19 strictly correlated electrons in a dome-shaped dot

In the continuous plane, 19 electrons have a density ρ ∝ √(1 − r²/4) for r < 2. Pairs at distance d repel with w = 1/d. V is the least mean repulsion of any plan, a joint distribution of the 19 positions with density ρ.

Bounds on V and on integrals are rounded outwards (lower ones down, upper ones up), and percentages come from the printed numbers unless stated otherwise. The tangent's constant term is rounded down.

For a closed-form bound, project each position stereographically to a unit vector X in three dimensions, with r = 1 on the equator. Then 1/d = cc′/|X − X′| for c² = 2/(1 + r²). By its tangent in |X − X′|² near 1.45², 1/|X − X′| is at least 0.7064 + 0.328 X·X′. The pair sums are squares of Σc and ΣcX less self-terms, and a mean square is at least the squared mean. With ∫ρc ≥ 17.81, ∫ρc² ≤ 17.50 and |∫ρcX| ≥ 0.17, this gives V ≥ ½[0.7064(17.81² − 17.50) + 0.328(0.17² − 17.50)] ≥ 102.

Upper bounds. The mean number N(r) within r is 1, 2, … at r = 0.376, 0.535, 0.658, 0.764, 0.858, 0.946, 1.03, 1.11, 1.18, 1.25, 1.32, 1.39, 1.46, 1.54, 1.61, 1.68, 1.76, 1.85. Cut ρ into 1900 thin annuli of equal weight, deal them into 100 equally likely configurations, optimize each one's angles and rotate it at random. Placing electrons at N(r) = t, 1 + t, 2 + t, … for 0 < t < 1 gives V ≤ 123.423, the zigzag t, 2 − t, 2 + t, 4 − t, 4 + t, … gives 123.262, and annealing the deal gives 123.191 (10 s).

Lower bounds. Suppose w ≥ g = u(r) + u(r′) + Σ_{l≤L} K_l(r, r′) cos lθ at all radii and mutual angles θ, where each kernel K_l is positive semidefinite. Summed over all pairs and self-pairs, its term is a sum of squared multipole moments, which average at least those of ρ (zero for l > 0). So V ≥ 18∫ρu + ½∬ρρK₀ − ½Σ∫ρK_l(r, r). A semidefinite program finds g in 20 radial splines, and interval arithmetic checks it everywhere, lowering it slightly where needed. Gaps to the best plan are relative to its repulsion:
L | unknowns | V ≥ | gap | time | g at r = r′ = 1.2
0 | 210 | 79.641 | 35% | 4 s | 0.417
1 | 420 | 103.729 | 16% | 5 s | 0.588 + 0.258 cos θ
2 | 630 | 113.765 | 7.7% | 4 s | 0.691 + 0.416 cos θ + 0.142 cos 2θ
3 | 840 | 118.548 | 3.8% | 6 s | 0.762 + 0.526 cos θ + 0.231 cos 2θ + 0.086 cos 3θ
4 | 1050 | 120.942 | 1.8% | 8 s | 0.813 + 0.606 cos θ + 0.298 cos 2θ + 0.141 cos 3θ + 0.053 cos 4θ
6 | 1470 | 122.735 | 0.37% | 12 s | 0.877 + 0.711 cos θ + 0.386 cos 2θ + 0.213 cos 3θ + 0.112 cos 4θ + 0.053 cos 5θ + 0.019 cos 6θ
8 | 1890 | 123.072 | 0.097% | 14 s | 0.904 + 0.757 cos θ + 0.425 cos 2θ + 0.248 cos 3θ + 0.141 cos 4θ + 0.076 cos 5θ + 0.037 cos 6θ + 0.015 cos 7θ + 0.005 cos 8θ
12 | 2730 | 123.084 | 0.087% | 33 s | 0.907 + 0.762 cos θ + 0.430 cos 2θ + 0.252 cos 3θ + 0.145 cos 4θ + 0.079 cos 5θ + 0.040 cos 6θ + 0.018 cos 7θ + 0.007 cos 8θ + 0.002 cos 9θ
Terms of g under 0.0005 in size are left out.

So 123.084 ≤ V ≤ 123.191. What follows is uncertified. In the best plan, multipole fluctuations account for 4% of the unrounded gap (l = 1), 3% (l = 2), 6% (l = 3), 2% (l = 4), 2% (l = 5) and 3% (l = 6). The rest is any other l, w − g on the plan's pairs, and discretization.

The bound's derivative approximates the Kantorovich potential v = δV/δρ; a trap −v would balance the repulsion. The last three columns are averages over the best plan, for an electron at r and for the count within r:
r | N(r) | ρ | v − v(1.9) | r² × outward force | distance to nearest neighbour | count's variance
0.17 | 0.21 | 2.3 | 7.79 | 0.02 | 0.68 | 0.2
0.29 | 0.60 | 2.2 | 7.65 | 0.12 | 0.69 | 0.2
0.61 | 2.59 | 2.2 | 6.93 | 1.13 | 0.70 | 0.3
0.82 | 4.58 | 2.1 | 6.17 | 2.70 | 0.70 | 0.9
0.99 | 6.54 | 2.0 | 5.42 | 4.76 | 0.71 | 0.3
1.1 | 7.93 | 1.9 | 4.86 | 6.47 | 0.72 | 0.6
1.3 | 10.66 | 1.7 | 3.69 | 10.65 | 0.73 | 0.3
1.4 | 12.08 | 1.6 | 3.05 | 12.75 | 0.75 | 0.9
1.6 | 14.90 | 1.4 | 1.76 | 16.07 | 0.78 | 0.2
1.7 | 16.22 | 1.2 | 1.14 | 17.22 | 0.83 | 0.6
1.9 | 18.42 | 0.71 | 0 | 18.86 | 0.88 | 0.3

How closely the rounded series for g follow w at r = r′ = 1.2:
θ | w | L = 1 | L = 2 | L = 4 | L = 12
15° | 3.192 | 0.837 | 1.216 | 1.783 | 2.277
30° | 1.610 | 0.811 | 1.122 | 1.460 | 1.582
45° | 1.089 | 0.770 | 0.985 | 1.089 | 1.088
60° | 0.833 | 0.717 | 0.828 | 0.800 | 0.832
75° | 0.684 | 0.655 | 0.676 | 0.639 | 0.683
90° | 0.589 | 0.588 | 0.549 | 0.568 | 0.589
105° | 0.525 | 0.521 | 0.460 | 0.524 | 0.524
120° | 0.481 | 0.459 | 0.412 | 0.476 | 0.481
150° | 0.431 | 0.365 | 0.402 | 0.411 | 0.430
180° | 0.417 | 0.330 | 0.417 | 0.417 | 0.416

Each program's dual is a relaxed pair distribution. In any plan 19 + 2⟨Σ_{i<j} cos lθ⟩ is a mean square, but these distributions need to keep it nonnegative only for l ≤ L:
l | L = 1 | L = 2 | L = 4 | L = 12 | plan
1 | 0.2 | 0.1 | 0.2 | 0.1 | 0.1
2 | −316 | 0.9 | 0.8 | 1.2 | 1.3
3 | 72 | −305 | 0.6 | 2.1 | 1.6
4 | 340 | 84 | 5 | 1.2 | 2.0
5 | −66 | 51 | −256 | 1.9 | 2.2
6 | −278 | 309 | 103 | 21 | 23